Grand potential of free fermions on a three-dimensional net with coordination 6 and 7 at T = 1/2

The infinite net has sites A, B and C in each cell (r₁,r₂,r₃). The bonds are A–A(0,0,1), A–B(1,0,0), A–B(1,1,0), A–C, A–C(0,0,−1), A–C(0,1,−1), B–B(0,0,1), B–C, B–C(0,−1,0), B–C(0,0,−1) and their translates, where a bare letter means cell 0. Spinless fermions hop with the one-particle matrix h, whose elements are −1 on every bond, at zero chemical potential. With Boltzmann's constant 1, bound W = −T ln 2 − Ω, where Ω is the grand potential per site.

Bounds are rounded outwards (lower ones down, upper ones up), and the gaps between them come from the printed numbers.

Over h's eigenvalues ε, Ω = ⟨ε⟩/2 − T⟨ln 2cosh(ε/2T)⟩. So W is the mean of g(x) = (1/2) ln cosh(√x) over the spectrum of x = h². As a sum of T ln(1 + x/ν²) over Matsubara frequencies ν, g has derivatives of alternating sign. The largest absolute row sum of h is 7, so x ≤ 49.

Summing the squares in a row of hᵏ gives the diagonal of h²ᵏ.
At A and B, h²: 7×1² = 7; h⁴: 7² + 10×2² + 19×1² = 108; h⁶: 2×17² + 4×15² + 14² + 6×5² + 15×4² + 14×3² + 28×2² + 14×1² = 2316.
At C, h²: 6×1² = 6; h⁴: 6² + 8×2² + 20×1² = 88; h⁶: 4×15² + 2×14² + 2×6² + 4×5² + 9×4² + 12×3² + 34×2² + 16×1² = 1868.

For k = 0, 1, …, the moments mₖ = ⟨xᵏ⟩ begin 1, 20/3, 304/3, 6500/3, 171496/3, 5194160/3, 172037428/3, 6039108368/3. The means of (49 − x)xᵏ begin 127/3, 676/3, 8396/3, 147004/3, 3209144/3, 82476412/3.

A Gauss, Radau or Lobatto rule replaces the spectrum by a few weighted nodes with the same moments up to order K, fixing none, one or both ends of x's range as nodes. The others are the roots of a polynomial that is orthogonal under the weight which vanishes at those ends. The rule integrates a Hermite interpolant of g, whose remainder has one sign, so rules with a node at 0 give lower bounds and the others upper bounds.
K = 1: Lobatto gives (127/147) g(0) + (20/147) g(49), so W ≥ 0.429.
   Gauss gives g(20/3), so W ≤ 0.948.
K = 2: Radau gives (32/57) g(0) + (25/57) g(76/5), so W ≥ 0.703.
   Radau gives 0.9692 g(676/127) + 0.03077 g(49) ≈ 0.787 + 0.097, so W ≤ 0.884.
K = 3: Lobatto gives 0.4937 g(0) + 0.4960 g(2099/169) + 0.01034 g(49) ≈ 0 + 0.7023 + 0.0326, so W ≥ 0.734.
   Gauss, from the roots of 128x² − 3355x + 9396, gives 0.8246 g(3.188) + 0.1754 g(23.02) ≈ 0.462 + 0.360, so W ≤ 0.822.
K = 4: Radau, from the roots of 783x² − 30290x + 205933, gives 0.4047 g(0) + 0.5276 g(8.801) + 0.06771 g(29.88) ≈ 0 + 0.600 + 0.162, so W ≥ 0.762.
   Radau, from the roots of 152329x² − 3248453x + 7220472, gives 0.7541 g(2.521) + 0.24125 g(18.805) + 0.004678 g(49) ≈ 0.353 + 0.439 + 0.015, so W ≤ 0.807.
K = 5: Lobatto, from the roots of 601706x² − 19481995x + 111120771, gives 0.3670 g(0) + 0.5233 g(7.391) + 0.10734 g(24.987) + 0.002387 g(49) ≈ 0 + 0.5311 + 0.2311 + 0.0075, so W ≥ 0.769.
   Gauss, from the roots of 250031x³ − 12546450x² + 141092656x − 210977940, gives 0.64905 g(1.7616) + 0.31913 g(13.862) + 0.03182 g(34.56) ≈ 0.2278 + 0.4836 + 0.0825, so W ≤ 0.794.

Gaps are relative to the last row's midpoint, W ≈ 0.784, and some odd K are skipped.
K | W ≥ | W ≤ | gap/W
6 | 0.777 | 0.791 | 1.8%
7 | 0.7798 | 0.7871 | 0.93%
8 | 0.7819 | 0.7860 | 0.52%
10 | 0.7832 | 0.7847 | 0.19%
12 | 0.78369 | 0.78416 | 0.060%
14 | 0.78383 | 0.78400 | 0.022%
These rules and 14 exact moments took 0.4 s. The high-temperature series begins 5/3 − 38/9 + 650/27 − 364429/1890 ≈ −171.3, with growing terms. At K = 8, knowing only x ≤ 98 gives W ≤ 0.7867, and having no ceiling W ≤ 0.7871, which multiply the gap by 1.2 and 1.3.

The derivatives of ½√x tanh(√x/2T) and of √x alternate too. At K = 14, the first gives the energy −1.0288 ≤ ⟨H − μN⟩ ≤ −1.0276 per site, hence for the entropy s = (⟨H − μN⟩ − Ω)/T, 0.2032 ≤ s ≤ 0.2060. The second gives −1.089 ≤ Ω ≤ −1.064 at T = 0.